Glauber dynamics of a lattice gas on the breathing pyrochlore lattice

Every site of the breathing pyrochlore lattice (each site has 3 up-tetrahedron bonds and 3 down-tetrahedron bonds) has a particle (●) or none (○). A configuration's weight has a factor 3 per up-tetrahedron bond with both ends occupied, 2 per down-tetrahedron bond with both ends occupied and 3/2 per particle. At rate 1 each site is redrawn given the rest. Bound the generator's least nonzero decay rate Δ, for all large periodic systems whose sides are multiples of 6 cells.

All bounds and ranges are rounded outwards (lower limits down, upper ones up). The percentage width comes from the printed bounds.

Dobrushin's bound. A one-site difference between two coupled copies heals at rate 1. It spreads to a neighbour no faster than its influence, the total variation by which it changes that neighbour's law. So Δ ≥ 1 − Σ influence. Throughout, outside neighbours are treated as independent, even if shared or adjacent, which only adds cases. A site's law, as one neighbour (the partner) changes, with one row for each value of its odds:
other neighbours | odds ●:○ without the partner | P(●) if the partner is ●, ○ | influence
up-tetrahedron bond (largest only):
up-tetrahedron ●●, down-tetrahedron ○○○ | 27:2 | 81/83, 27/29 | 108/2407
up-tetrahedron ●○, down-tetrahedron ●●○ | 18:1 | 54/55, 18/19 | 36/1045
up-tetrahedron ●○, down-tetrahedron ●○○ | 9:1 | 27/28, 9/10 | 9/140
up-tetrahedron ●○, down-tetrahedron ○○○ | 9:2 | 27/29, 9/11 | 36/319
up-tetrahedron ○○, down-tetrahedron ●●● | 12:1 | 36/37, 12/13 | 24/481
up-tetrahedron ○○, down-tetrahedron ●●○ | 6:1 | 18/19, 6/7 | 12/133
up-tetrahedron ○○, down-tetrahedron ●○○ | 3:1 | 9/10, 3/4 | 3/20
up-tetrahedron ○○, down-tetrahedron ○○○ | 3:2 | 9/11, 3/5 | 12/55
down-tetrahedron bond (largest only):
up-tetrahedron ●●○, down-tetrahedron ●○ | 27:1 | 54/55, 27/28 | 27/1540
up-tetrahedron ●●○, down-tetrahedron ○○ | 27:2 | 27/28, 27/29 | 27/812
up-tetrahedron ●○○, down-tetrahedron ●● | 18:1 | 36/37, 18/19 | 18/703
up-tetrahedron ●○○, down-tetrahedron ●○ | 9:1 | 18/19, 9/10 | 9/190
up-tetrahedron ●○○, down-tetrahedron ○○ | 9:2 | 9/10, 9/11 | 9/110
up-tetrahedron ○○○, down-tetrahedron ●● | 6:1 | 12/13, 6/7 | 6/91
up-tetrahedron ○○○, down-tetrahedron ●○ | 3:1 | 6/7, 3/4 | 3/28
up-tetrahedron ○○○, down-tetrahedron ○○ | 3:2 | 3/4, 3/5 | 3/20
Here 1 − (3·12/55 + 3·0.15) is about −0.10, so it fails.

Pairs. Minus the generator is a sum H of projectors hₓ = 1 − (conditional average over site x), which commute unless adjacent, so H² ≥ H + Σ{h,h′} over bonds. Also {h,h′} ≥ −c(h + h′), with c the two sites' maximal correlation given the rest. The largest distinct values:
bond | their odds without each other | joint weights | c²
up-tetrahedron | 3:2, 3:2 | [[27,6], [6,4]] | 72²/(33·10·33·10) = 144/3025
down-tetrahedron | 3:2, 3:2 | [[9,3], [3,2]] | 9²/(12·5·12·5) = 9/400
So the largest c on each bond equals the largest influence, and this gains nothing on Dobrushin.

The coefficient of h may depend on the other sites, which h leaves alone. An exact check shows {h,h′} + ah + a′h′ ≥ 0 with these a, listed by the site's odds without its partner, for partner ●, ○:
up-tetrahedron bond: 108:1 → 0.02, −0.02; 54:1 → 0.03, −0.03; 27:1 → 0.05, −0.05; 27:2 → 0.09, −0.08; 36:1 → 0.04, −0.03; 18:1 → 0.06, −0.05; 9:1 → 0.1, −0.08; 9:2 → 0.22, −0.19; 12:1 → 0.07, −0.06; 6:1 → 0.14, −0.1; 3:1 → 0.27, −0.12; 3:2 → 0.93, 0.09
down-tetrahedron bond: 162:1 → 0.02, −0.02; 81:1 → 0.03, −0.03; 81:2 → 0.04, −0.04; 54:1 → 0.03, −0.03; 27:1 → 0.04, −0.04; 27:2 → 0.07, −0.07; 18:1 → 0.04, −0.04; 9:1 → 0.07, −0.06; 9:2 → 0.15, −0.14; 6:1 → 0.1, −0.1; 3:1 → 0.26, −0.21; 3:2 → 0.92, −0.05
Over its bonds, a site's a add up, for example, to 3·0.03 − 0.02 + 2·0.03 = 0.13 amid up-tetrahedron ●●●, down-tetrahedron ●●○; 3·0.05 − 2·0.03 + 0.04 = 0.13 amid up-tetrahedron ●●●, down-tetrahedron ●○○; −0.02 + 2·0.04 + 3·0.03 = 0.15 amid up-tetrahedron ●●○, down-tetrahedron ●●●; −0.03 + 2·0.06 − 0.03 + 2·0.04 = 0.14 amid up-tetrahedron ●●○, down-tetrahedron ●●○; −0.05 + 2·0.1 − 2·0.04 + 0.07 = 0.14 amid up-tetrahedron ●●○, down-tetrahedron ●○○; −2·0.05 + 0.14 − 0.04 + 2·0.07 = 0.14 amid up-tetrahedron ●○○, down-tetrahedron ●●○; −2·0.08 + 0.27 − 2·0.06 + 0.15 = 0.14 amid up-tetrahedron ●○○, down-tetrahedron ●○○. The largest possible sum is 0.15, so Δ ≥ 0.85.

Clusters. A semidefinite program shares the products in H² among the bonds and the connected sets of k sites, so that each set's Σb{h,h′} + Σah is ≥ 0 for every boundary. Then Δ ≥ 1 − Σa, summed over the sets that contain a site.
k | shapes | boundary cases | Δ ≥ (each a constant) | Δ ≥ (each a depends on the neighbours) | unknowns in the latter | seconds
2 | 2 | 156 | fails (≈ −0.10) | 0.891 | 48 | 0.09
3 | 3 | 1692 | 0.236 | 0.956 | 185 | 5
Without the positive products of non-neighbours, k = 3 gives 0.949.

Upper bound. Δ ≤ ⟨H²⟩/⟨H⟩ for any test function. Take Σεₓuₓ, with u = 1, 0 on ●, ○ and ε of one sign. With dₓ = hₓuₓ, the ratio is 1 + 2Σ_bonds Re(ε*ε′)⟨dd′⟩/Σ_sites |ε|²⟨d²⟩. Each average lies between its extremes over all boundary conditions of a surrounding patch:
patch | ⟨d²⟩ | ⟨dd′⟩ up-tetrahedron | ⟨dd′⟩ down-tetrahedron | Δ ≤
10 sites (0.03 s) | 0.00315 to 0.0045 | −0.000049 to −0.00002 | −0.000021 to −0.000009 | 0.981
14 sites (0.05 s) | 0.00315 to 0.00422 | −0.000038 to −0.00002 | −0.00002 to −0.000009 | 0.980
20 sites (1 s) | 0.00315 to 0.00355 | −0.00003 to −0.00002 | −0.000018 to −0.000009 | 0.976
Per cell, the last is 1 + (−12·0.00002 − 12·0.000009)/(4·0.00355). So 0.956 ≤ Δ ≤ 0.976, a width of 2.0% of the upper bound.